Quantum free energy of two trapped particles with a double-well bond at T = 1/2

With ħ and Boltzmann's constant 1, H = (p_x² + p_y²)/2 + V on the whole plane, and V = (1/2)x² + (1/2)y² − (x − y)² + (1/8)(x − y)⁴. Bound F = −T ln Z, where Z = tr e^(−H/T).

Bounds are rounded outwards (lower ones down, upper ones up), and the gaps between them come from the printed numbers, unless stated otherwise.

Expanded, V = (1/8)x⁴ − (1/2)x³y + (3/4)x²y² − (1/2)xy³ + (1/8)y⁴ − (1/2)x² + 2xy − (1/2)y².

Take a Gaussian state centred at 0 with covariances [2/3, 0; 0, 2/3] in position and [2/3, 0; 0, 2/3] in momentum. By Wick, ⟨x⁴⟩ = 4/3, ⟨x³y⟩ = 0, ⟨x²y²⟩ = 4/9, ⟨xy³⟩ = 0, ⟨y⁴⟩ = 4/3, ⟨x²⟩ = 2/3, ⟨xy⟩ = 0 and ⟨y²⟩ = 2/3, so ⟨H⟩ = 2/3 + 1/6 + 1/3 + 1/6 − 1/3 − 1/3 = 2/3. The covariances' product has eigenvalues (n + ½)² = 4/9, 4/9, and those Bose occupations give the entropy S = Σ[(n + 1)ln(n + 1) − n ln n] ≈ 0.95694. Any state has ⟨H⟩ − TS ≥ F (Gibbs–Bogoliubov), so F ≤ 0.1882.

Oscillator states |n,m⟩ of frequencies 1 and 1 have ⟨H⟩ = (3/16)n² + (3/4)nm + (3/16)m² + (9/16)n + (9/16)m + 3/8, whose lowest values are 0.375, 1.125, 1.125, 2.250, 2.250, 2.625. By Peierls's inequality their Boltzmann factors sum to at most Z, so all those with n, m ≤ 17 together give F ≤ 0.1699.

From below, V = (1/3)x² + (1/3)xy + (1/3)y² − 25/18 + P with P = (1/8)(x² − 2xy + y² − 10/3)² ≥ 0. Dropping P lowers every level, and leaves a harmonic well with floor −25/18, Hessian [2/3, 1/3; 1/3, 2/3] and ω² = 1/3, 1. The floor plus Σ T ln(2 sinh(ω/2T)), about −1.3889 + 0.0994 + 0.4273, gives F ≥ −0.8622.

Golden–Thompson, tr e^(A+B) ≤ tr e^A e^B, puts F above its classical value: Z ≤ (T/2π) ∫e^(−V/T). The first factor is 0.07958, and interval arithmetic puts the integral at most 27.23, so F ≥ −0.3867.

Jensen's inequality for paths about their centroid (Feynman–Hibbs) smears V with variance 1/(12T) = 1/6 into (1/8)x⁴ − (1/2)x³y + (3/4)x²y² − (1/2)xy³ + (1/8)y⁴ − (1/4)x² + (3/2)xy − (1/4)y² − 1/8. The same formula then bounds Z from below, with an integral of at least 12.209, so F ≤ 0.0145.

Another split, picked for its gap in a larger basis, is V = (5/4)x² − (3/2)xy + (5/4)y² − 49/8 + P with P = (1/8)(x² − 2xy + y² − 7)². Now keep P, and let Π project on the harmonic well's states of few quanta. The levels of ΠHΠ bound F from above. Replacing P by the smaller PΠ(ΠPΠ)⁻¹ΠP (Bazley–Fox) bounds it from below, and changes only finitely many harmonic levels, so the rest sum exactly. Gaps are relative to the estimated mean energy above V's minimum, Δ ≈ 1.65.
quanta | states | F ≥ | F ≤ | gap/Δ | time
1 | 3 | −2.780 | 0.543 | 201% | <0.01 s
2 | 6 | −1.799 | 0.174 | 120% | <0.01 s
4 | 15 | −0.277 | −0.019 | 16% | <0.01 s
6 | 28 | −0.045 | −0.032 | 0.79% | <0.01 s
8 | 45 | −0.03754 | −0.03685 | 0.042% | <0.01 s
12 | 91 | −0.037317 | −0.037297 | 0.0012% | 0.02 s
16 | 153 | −0.0373128 | −0.0373119 | 5.5×10⁻⁵% | 0.05 s
With 28 states the first levels lie in [0.203, 0.205], [0.68, 0.71], [1.201, 1.208], [1.68, 1.71], [2.16, 2.20], [2.201, 2.208]. With the first split, 45 states would leave an unrounded gap of 5.6% of Δ. That split's harmonic bound beats the first row's lower bound.

These are the bounds on F over a range of temperatures, with each simple method's parameters chosen anew.
T | harmonic: F ≥ | classical: F ≥ | 153 states | Gaussian: F ≤ | Peierls: F ≤ | Hibbs: F ≤
1 | −1.816 | −1.039 | [−0.837, −0.836] | −0.532 | −0.562 | −0.823
1/2 | −0.863 | −0.387 | [−0.038, −0.037] | 0.189 | 0.170 | 0.015
1/4 | −0.607 | −0.396 | [0.165, 0.166] | 0.337 | 0.341 | 0.313
1/8 | −0.552 | −0.583 | [0.200, 0.201] | 0.350 | 0.356 | 0.534